Moment hierarchy for the mixed-spin (3/2, 1) Heisenberg model on the pendant-spin hexagonal close-packed lattice, J = (0.3, 0.4, 1)

Spins 3/2 (A sites) and 1 (B sites) sit on the infinite hexagonal close-packed lattice with one extra site hanging from every site. Its 3D cell has four sites (A1, A2, B1, B2), and A1(1,0,0) is A1 shifted by (1,0,0) cells. Each cell's 14 bonds form three symmetry classes:
class 1, J₁ = 0.3: A1–A1(1,0,0), A1–A1(0,1,0), A1–A1(1,1,0), A2–A2(1,0,0), A2–A2(0,1,0), A2–A2(1,1,0) (in a layer, making sheets)
class 2, J₂ = 0.4: A1–A2, A1–A2(−1,0,0), A1–A2(0,1,0), A1–A2(0,0,−1), A1–A2(−1,0,−1), A1–A2(0,1,−1) (between layers, making a connected net)
class 3, J₃ = 1: A1–B1, A2–B2 (to the pendant sites, making dimers)
H = Σ J Sᵢ·Sⱼ counts each bond once, with ħ = 1. Bound the ground-state energy per site, e.

Bounds and proved ranges are rounded outwards (lower ends down, upper ends up). Gaps and percentages come from the printed numbers.

Let c₁, c₂, c₃ be the means of ⟨S·S⟩ over each class. Then e = 0.45 c₁ + 0.6 c₂ + 0.5 c₃. Adding angular momenta shows c₃ ≥ −5/2 on a bond, 3c₁ + 3c₂ ≥ −15/2 on a tetrahedron (A1, A2, A2(−1,0,0), A2(0,1,0)) and 3c₁ + 6c₂ ≥ −45/4 on a triangular bipyramid (A1, A1(1,0,0), A1(0,−1,0), A2, A2(0,0,−1)). Multiplying by 0.5, 0.1 and 0.05 and summing gives e ≥ −2.5625.

Any state bounds e from above. These repeat a unit along the given cell vectors, perhaps with commuting or disjoint gates on top, so that interval arithmetic can evaluate them on the infinite lattice.
optimized unit | repeated by | e ≤
20 unentangled spins | (3,1,0) (1,2,0) (0,0,1) | −1.5425
eight spins with 28 commuting gates exp(−iθSᶻSᶻ), one a bond, in local axes | (1,2,0) (1,0,0) (0,0,1) | −1.7950
two 8-site clusters | (2,0,0) (1,2,0) (0,0,1) | −1.7775
two 8-site clusters joined by four 2-site gates | (2,2,0) (1,0,1) (1,0,−1) | −1.7961

The matrix ⟨P†Q⟩ over any list of operators is positive semidefinite in every state. A ground state averaged over symmetries keeps its energy, so entries can be equated under translations and 24 point operations, and many vanish or coincide by spin symmetries and time reversal. Optimizing over the remaining entries, or moments, is a semidefinite program, whose dual certificate is verified in interval arithmetic. Lists are centred on A1 and B1, with 1 included, and reach is the sum of an operator's sites' distances from the centre, in bonds. For example, with A1, A1(1,0,0), A2 as sites 0 to 2, the matrix's real part, summed over components, includes
P \ Q | S₀ | S₁ | S₂ | iS₀×S₁ | iS₀×S₂
S₀ | 15/4 | c₁ | c₂ | −c₁ | −c₂
S₁ | c₁ | 15/4 | c₂ | c₁ | 0
S₂ | c₂ | c₂ | 15/4 | 0 | c₂
iS₀×S₁ | −c₁ | c₁ | 0 | 225/16 − c₁ − ⟨(S₀·S₁)²⟩ | (15/4)c₂ − Re⟨(S₀·S₁)(S₀·S₂)⟩
iS₀×S₂ | −c₂ | 0 | c₂ | (15/4)c₂ − Re⟨(S₀·S₁)(S₀·S₂)⟩ | 225/16 − c₂ − ⟨(S₀·S₂)²⟩

rung | operators added (how many at each centre) | moments | e ≥ | relative gap to −1.7961 | uncertified c₁, c₂, c₃ | seconds
1 | Sᵢ to reach 1 (14+2) | 11 | −2.7131 | 51% | −0.76, −1.67, −2.74 | <0.1
2 | Sᵢ to reach 2 (70+14) | 64 | −2.7131 | 51% | −0.76, −1.67, −2.74 | <0.1
3 | Sᵢ·Sⱼ on bonds to reach 4 (241+37) | 549 | −2.7131 | 51% | −0.76, −1.67, −2.74 | 0.8
4 | Sᵢ×Sⱼ on bonds to reach 3 (133+13) | 1010 | −2.0101 | 12% | −0.54, −1.05, −2.27 | 2
5 | rank-2 SᵢSⱼ on bonds to reach 3 (133+13) | 1010 | −2.0101 | 12% | −0.54, −1.05, −2.27 | 3
6 | three-spin products to reach 2 (312+0) | 2693 | −1.9842 | 10% | −0.54, −1.01, −2.27 | 18
Rank 2 is the symmetric traceless part of the tensor product. Three-spin products live on connected triples, as Sᵢ(Sⱼ·Sₖ) and Sᵢ·(Sⱼ×Sₖ). The levels of a bond require c₃ ≥ −2.5, but rungs 1, 2 and 3 have −2.74, −2.74 and −2.74. Rung 4 has −2.27.

Starting from rung 5's −2.0101, each group of operators is either dropped or extended by one shell, and the extensions' gains were used to choose rung 6:
operators | e ≥ if dropped | next reach (how many) | moments | e ≥ if extended
Sᵢ | −2.8031 | 3 (210+70) | 1138 | −1.9921
Sᵢ·Sⱼ on bonds | −2.3495 | not run | – | –
Sᵢ×Sⱼ on bonds | −2.7131 | 4 (241+37) | 1452 | −2.0082
rank-2 SᵢSⱼ on bonds | −2.0101 | 4 (241+37) | 1452 | −2.0101
three-spin products | absent | 2 (312+0) | 2693 | −1.9842
Dropping Sᵢ costs most, 0.793 or 371% of that rung's gap. Of the extensions that were run, that of three-spin products gains most, 0.0259 or 12% of that rung's gap.

Rung 6 raises the −2.5625 worked out above to −1.9842, with a separate certificate that isn't printed. So −1.9842 ≤ e ≤ −1.7961, which is 0.2536 to 0.4417 below the unentangled state's −1.5425. Minimizing and maximizing a mean under rung 5 and e ≤ −1.7961 bounds it too.
symmetry-averaged mean | rung 6, uncertified | best trial state | proved range
c₁ | −0.541 | −0.622 | −1.245 to 0.887
c₂ | −1.012 | −0.715 | −1.867 to −0.198
c₃ | −2.267 | −2.174 | ≤ −1.579
S·S on A1–A2(1,1,0) (2 steps) | 0.905 | not run | ≥ −0.837
S·S on A1–B2 (2 steps) | 0.604 | not run | 0.018 to 1.275
S·S on A1–B2(1,1,0) (3 steps) | −0.555 | not run | −1.994 to 0.815
S·S on A1–B1(0,0,1) (3 steps) | −1.248 | not run | not run

At other values of J₁, rung 5 and a state with commuting gates, its repeating unit and angles chosen afresh for each row, give these bounds, beside the rung's uncertified means:
J₁ | e ≥ | e ≤ | relative gap | c₁ | c₂ | c₃ | S·S on A1–A2(1,1,0)
−0.3 | −3.3602 | −3.2492 | 3.4% | 2.18 | −2.33 | −1.96 | −2.22
−0.1 | −2.7138 | −2.6102 | 4.0% | 2.12 | −2.31 | −2.02 | −2.14
0.1 | −2.1097 | −1.9958 | 5.7% | 1.80 | −2.16 | −2.16 | −1.76
0.5 | −2.2457 | −2.0199 | 11% | −0.96 | −0.71 | −2.19 | 1.02
0.7 | −2.5636 | −2.3126 | 11% | −1.13 | −0.52 | −2.12 | 0.90
1.1 | −3.2921 | −2.9400 | 12% | −1.27 | −0.34 | −1.99 | 0.68